Free energy of the spin-½ Heisenberg antiferromagnet on the stacked square–octagon lattice with two types of bond at T = 4

The infinite stacked square–octagon lattice has sites A, B, C and D in each cell (x,y,z). With a bare letter meaning cell 0, the bonds of type 1 are the translates of A–B, A–C, A–D(0,−1,0), B–C(−1,0,0), B–D and C–D; those of type 2 are the translates of A–A(0,0,1), B–B(0,0,1), C–C(0,0,1) and D–D(0,0,1). Each site has Pauli matrices σ = (X, Y, Z), and H is the sum of σᵢ·σⱼ over bonds of type 1 and (1/2) σᵢ·σⱼ over bonds of type 2. Bound f = −T ln tr e^(−H/T) per site.

Bounds are rounded outwards (lower ones down, upper ones up). Gaps and their scale Δ come from the printed numbers, and Δ is rounded up.

Cover the lattice with copies of a tile of N sites. The product of their Gibbs states gives Nf ≤ −T ln tr e^(−H_tile/T) + ⟨cut bonds⟩ (Gibbs–Bogoliubov).

The tile 1 = A, 2 = B, 3 = C, 4 = D has these levels.
total spin 0: −8, 0
total spin 1: −4, 0 (×2)
total spin 2: 4
The trace is e^(2) + 3e^(1) + 7 + 5e^(−1) ≈ 24.383, and the cut bonds average zero, so f ≤ −3.1938.

These are the bounds from the tiles found to keep the most squared coupling, with times that leave out that search.
N | bonds kept | f ≤ | time
4 | 4 of 10 | −3.1938 | <0.01 s
8 | 12 of 20 | −3.2419 | 0.01 s
12 | 20 of 30 | −3.2576 | 1 s

Now order the sites by z, then y, then x, then letter. Give each a shield, a few earlier sites, and let h be its bonds to earlier sites. By strong subadditivity, f is at least the mean over sites of ⟨h⟩ − T[S(site and shield) − S(shield)]. Each term alone is at least −T ln λmax(R), where R is e^(−h/T) traced over the site.
A has the earlier neighbours D(0,−1,0), A(0,0,−1), and R has eigenvalues 2.061, 2.354 (×3). Its shield then grows by C(−1,0,0), C(0,0,−1), B(0,0,−1), D(0,0,−1).
B has the earlier neighbours A, C(−1,0,0), B(0,0,−1), and R has eigenvalues 2.051 (×2), 2.371 (×2), 2.834 (×4). Its shield then grows by D(0,0,−1), A(0,1,−1), C(0,0,−1).
C has the earlier neighbours A, C(0,0,−1), and R has eigenvalues 2.061, 2.354 (×3). Its shield then grows by B, B(1,0,−1), D(0,0,−1), D(1,−1,0).
D has the earlier neighbours C, B, D(0,0,−1), and R has eigenvalues 2.051 (×2), 2.371 (×2), 2.834 (×4). Its shield then grows by A(0,1,−1), C(0,1,−1), B(0,1,−1).
So −ln(2.354 × 2.834 × 2.354 × 2.834) gives f ≥ −3.80. The Markov entropy decomposition instead minimizes that mean over density matrices that agree wherever their images under H's symmetries overlap, with shields grown to k sites. Its gap to the best tiling's f ≤ −3.2576 is given relative to Δ = 0.753, the most that the best lower bound lets f lie below −T ln 2.
k | unknown averages | f ≥ | gap/Δ | time
2 | 14 | −3.7594 | 67% | 0.3 s
3 | 25 | −3.6532 | 53% | 0.3 s
4 | 72 | −3.5660 | 41% | 0.6 s
5 | 306 | −3.5371 | 37% | 3 s
6 | 1017 | −3.5249 | 35% | 21 s

These are some uncertified averages in the density matrices that attain those bounds, with a dash where none of them holds the sites.
average | k = 2 | k = 3 | k = 6
⟨XX⟩ on A, B | −0.346 | −0.318 | −0.301
⟨XX⟩ on A, D(0,−1,0) | −0.339 | −0.320 | −0.300
⟨XX⟩ on A, A(0,0,1) | −0.271 | −0.255 | −0.153
⟨ZZ⟩ on A, C(−1,0,0) | 0.333 | 0.182 | 0.095
⟨ZZ⟩ on D(0,−1,0), A(0,0,−1) | 0.323 | 0.296 | 0.085
⟨ZZ⟩ on D(0,−1,0), C(−1,0,0) | – | −0.377 | −0.089
⟨ZZ⟩ on A(0,0,−1), C(−1,0,0) | – | −0.492 | −0.080
⟨ZZ⟩ on A, B(0,0,−1) | 0.321 | 0.280 | 0.082
⟨ZZ⟩ on C, B | 0.333 | 0.169 | 0.128

With translations as the only lattice symmetry, k = 4 gives −3.5932. For comparison, the high-temperature series −T ln 2 − (21/8)T⁻¹ − (13/8)T⁻² + (197/64)T⁻³ is no bound. It is set beside the bounds on f here.
T | k = 4 ≥ | tiles ≤ | series
16 | −11.262 | −11.203 | −11.260
8 | −5.907 | −5.778 | −5.893
4 | −3.566 | −3.257 | −3.482
2 | −2.999 | −2.331 | −2.720
1 | −3.102 | −2.150 | −1.865